Casimir bounds for a Heisenberg magnet on a graph of seven sites and eleven bonds

Site i has spin sᵢ and spin vector Sᵢ (ħ = 1). Enclose the lowest eigenvalue E₀ of
  (a) H = S₁·S₂ + S₁·S₃ + 4S₁·S₄ + S₂·S₄ + S₂·S₅ + S₃·S₄ + S₃·S₅ + 5S₄·S₅ + 5S₄·S₆ + 4S₅·S₇ + S₆·S₇, with all spins 1/2
  (b) H = 2S₁·S₂ + 2S₁·S₃ + S₁·S₄ + 2S₂·S₄ + 3S₂·S₅ + 2S₃·S₄ + 3S₃·S₅ + 2S₄·S₅ + 2S₄·S₆ + 2S₅·S₇ + 3S₆·S₇, with all spins 1/2

Bounds are rounded outwards (lower ones down, upper ones up). Percentages come from the rounded numbers as printed.

(a) Giving each term its own lowest eigenvalue, E₀ ≥ −75/4. Larger blocks can do better, and the addition of angular momenta solves some of them.

If the spins of two groups of sites add up to p ≥ q, the scalar product of their spin vectors is at least −q(p + 1). Allowing stars (a site with some of its neighbours), write H as the sum of the left sides in
  S₄·S₆ ≥ −(1/2)·(3/2) = −3/4
  2S₅·S₇ ≥ −2·(1/2)·(3/2) = −3/2
  S₁·(S₂ + S₃ + S₄) ≥ −(1/2)·(5/2) = −5/4
  S₄·(S₅ + S₆) ≥ −(1/2)·2 = −1
  2S₄·(S₁ + S₅ + S₆) ≥ −2·(1/2)·(5/2) = −5/2
  S₄·(S₁ + S₂ + S₃ + S₅ + S₆) ≥ −(1/2)·(7/2) = −7/4
  S₅·(S₂ + S₃ + S₄ + S₇) ≥ −(1/2)·3 = −3/2
  S₇·(S₅ + S₆) ≥ −1
The shared terms add up: 1 + 1 + 2 + 1 = 5 for S₄·S₆; 2 + 1 + 1 = 4 for S₅·S₇; 1 + 2 + 1 = 4 for S₁·S₄; 1 + 2 + 1 + 1 = 5 for S₄·S₅. So E₀ ≥ −45/4 = −11.25.

Over all pairs of a group with total spin S, Σ Sᵢ·Sⱼ = [S(S+1) − Σ sᵢ(sᵢ+1)]/2. Allowing fully connected groups, write H as the sum of the left sides in
  2S₄·S₆ ≥ −3/2
  S₅·S₇ ≥ −3/4
  2S₄·(S₁ + S₅ + S₆) ≥ −5/2
  2S₅·(S₄ + S₇) ≥ −2·(1/2)·2 = −2
  S₅·(S₂ + S₃ + S₄ + S₇) ≥ −3/2
  S₆·(S₄ + S₇) ≥ −1
  S₁·S₂ + S₁·S₄ + S₂·S₄ ≥ (3/4 − 3·(3/4))/2 = −3/4
  S₁·S₃ + S₁·S₄ + S₃·S₄ ≥ −3/4
Here 2 + 2 + 1 = 5 for S₄·S₆, S₄·S₅; 1 + 2 + 1 = 4 for S₅·S₇; 2 + 1 + 1 = 4 for S₁·S₄. So E₀ ≥ −43/4 = −10.75. Allowing bipartite blocks (two groups with every bond between them) gains nothing.

For an upper bound, take 2a + 2b + 2c − d, where a = (1,2)(4,6)(5,7), b = (1,2)(4,5)(6,7), c = (1,4)(2,6)(5,7), d = (1,7)(2,5)(4,6) are products of singlets (↑↓ − ↓↑)/√2, with the free spin up. Between two of them, Sᵢ·Sⱼ is −3/4 or 3/4 times the overlap if their bonds link i to j in an odd or even number of steps, and otherwise 0. So
  ⟨a|H|a⟩ = (3/4)(−1 − 5 − 4) = −15/2
  ⟨a|b⟩ = 1/2, ⟨a|H|b⟩ = (3/8)(−1 − 5 − 5 − 4 − 1) = −6
  ⟨a|c⟩ = 1/2, ⟨a|H|c⟩ = (3/8)(−1 − 4 + 1 − 5 − 4) = −39/8
  ⟨a|d⟩ = −1/2, ⟨a|H|d⟩ = (−3/8)(−1 − 1 − 5 − 4) = 33/8
  ⟨b|H|b⟩ = (3/4)(−1 − 5 − 1) = −21/4
  ⟨b|c⟩ = 1/4, ⟨b|H|c⟩ = (3/16)(−1 − 4 + 1 − 1 − 5 − 5 − 4 − 1) = −15/4
  ⟨b|d⟩ = −1/4, ⟨b|H|d⟩ = (−3/16)(−1 − 4 + 1 − 1 − 5 − 5 − 4 − 1) = 15/4
  ⟨c|H|c⟩ = (3/4)(−4 − 4) = −6
  ⟨c|d⟩ = −1/4, ⟨c|H|d⟩ = (−3/16)(−1 − 4 + 1 − 1 − 5 − 5 − 4 − 1) = 15/4
  ⟨d|H|d⟩ = (3/4)(−1 − 5) = −9/2
and ⟨H⟩ = [4·(−15/2) + 8·(−6) + 8·(−39/8) − 4·(33/8) + 4·(−21/4) + 8·(−15/4) − 4·(15/4) + 4·(−6) − 4·(15/4) − 9/2]/[4 + 8·(1/2) + 8·(1/2) − 4·(−1/2) + 4 + 8·(1/4) − 4·(−1/4) + 4 − 4·(−1/4) + 1] = −9.

Hence −10.75 ≤ E₀ ≤ −9, a gap of 19% of the trial energy's depth below the spectrum's mean (at 0). Numerically (uncertified) E₀ ≈ −9.2591, so the lower bound has 85% of the slack.

(b) Term by term, E₀ ≥ −18.

Allowing stars, write H as the sum of the left sides in
  S₆·S₇ ≥ −3/4
  (1/2)S₁·(S₂ + S₃ + S₄) ≥ −(1/2)·(1/2)·(5/2) = −5/8
  (3/2)S₂·(S₁ + S₄ + S₅) ≥ −(3/2)·(1/2)·(5/2) = −15/8
  (3/2)S₃·(S₁ + S₄ + S₅) ≥ −15/8
  (1/2)S₄·(S₁ + S₂ + S₃ + S₅ + S₆) ≥ −(1/2)·(1/2)·(7/2) = −7/8
  (3/2)S₅·(S₂ + S₃ + S₄ + S₇) ≥ −(3/2)·(1/2)·3 = −9/4
  (3/2)S₆·(S₄ + S₇) ≥ −(3/2)·(1/2)·2 = −3/2
  (1/2)S₇·(S₅ + S₆) ≥ −(1/2)·(1/2)·2 = −1/2
Here 1 + 3/2 + 1/2 = 3 for S₆·S₇; 1/2 + 3/2 = 2 for S₁·S₂, S₁·S₃, S₄·S₅, S₄·S₆; 1/2 + 1/2 = 1 for S₁·S₄; 3/2 + 1/2 = 2 for S₂·S₄, S₃·S₄, S₅·S₇; 3/2 + 3/2 = 3 for S₂·S₅, S₃·S₅. So E₀ ≥ −41/4 = −10.25.

Allowing fully connected groups, write H as the sum of the left sides in
  (1/2)S₆·S₇ ≥ −(1/2)·(1/2)·(3/2) = −3/8
  S₁·(S₂ + S₃) ≥ −1
  (1/2)S₂·(S₁ + S₄ + S₅) ≥ −5/8
  (1/2)S₃·(S₁ + S₄ + S₅) ≥ −5/8
  (3/2)S₅·(S₂ + S₃ + S₇) ≥ −15/8
  2S₆·(S₄ + S₇) ≥ −2
  (1/2)S₇·(S₅ + S₆) ≥ −1/2
  (1/2)[S₁·S₂ + S₁·S₄ + S₂·S₄] ≥ (1/2)(3/4 − 3·(3/4))/2 = −3/8
  (1/2)[S₁·S₃ + S₁·S₄ + S₃·S₄] ≥ −3/8
  S₂·S₄ + S₂·S₅ + S₄·S₅ ≥ −3/4
  S₃·S₄ + S₃·S₅ + S₄·S₅ ≥ −3/4
Here 1/2 + 2 + 1/2 = 3 for S₆·S₇; 1 + 1/2 + 1/2 = 2 for S₁·S₂, S₁·S₃; 1/2 + 1/2 + 1 = 2 for S₂·S₄, S₃·S₄; 1/2 + 3/2 + 1 = 3 for S₂·S₅, S₃·S₅; 3/2 + 1/2 = 2 for S₅·S₇; 1/2 + 1/2 = 1 for S₁·S₄; 1 + 1 = 2 for S₄·S₅. So E₀ ≥ −37/4 = −9.25. Allowing bipartite blocks gains nothing.

For an upper bound, take 2a + 2b − c − d, where a = (1,2)(3,5)(6,7), b = (1,3)(2,5)(6,7), c = (1,2)(3,5)(4,6), d = (1,3)(2,5)(4,6). So
  ⟨a|H|a⟩ = (3/4)(−2 − 3 − 3) = −6
  ⟨a|b⟩ = 1/2, ⟨a|H|b⟩ = (3/8)(−2 − 2 − 3 − 3 − 3) = −39/8
  ⟨a|c⟩ = −1/2, ⟨a|H|c⟩ = (−3/8)(−2 − 3 − 2 − 3) = 15/4
  ⟨a|d⟩ = −1/4, ⟨a|H|d⟩ = (−3/16)(−2 − 2 − 3 − 3 − 2 − 3) = 45/16
  ⟨b|H|b⟩ = (3/4)(−2 − 3 − 3) = −6
  ⟨b|c⟩ = −1/4, ⟨b|H|c⟩ = (−3/16)(−2 − 2 − 3 − 3 − 2 − 3) = 45/16
  ⟨b|d⟩ = −1/2, ⟨b|H|d⟩ = (−3/8)(−2 − 3 − 2 − 3) = 15/4
  ⟨c|H|c⟩ = (3/4)(−2 − 3 − 2) = −21/4
  ⟨c|d⟩ = 1/2, ⟨c|H|d⟩ = (3/8)(−2 − 2 − 3 − 3 − 2) = −9/2
  ⟨d|H|d⟩ = (3/4)(−2 − 3 − 2) = −21/4
and ⟨H⟩ = [4·(−6) + 8·(−39/8) − 4·(15/4) − 4·(45/16) + 4·(−6) − 4·(45/16) − 4·(15/4) − 21/4 + 2·(−9/2) − 21/4]/[4 + 8·(1/2) − 4·(−1/2) − 4·(−1/4) + 4 − 4·(−1/4) − 4·(−1/2) + 1 + 2·(1/2) + 1] = −53/7 ≤ −7.5714.

Hence −9.25 ≤ E₀ ≤ −7.5714, a gap of 22% of the trial energy's depth below the spectrum's mean (at 0). Numerically E₀ ≈ −7.7439, so the lower bound has 90% of the slack.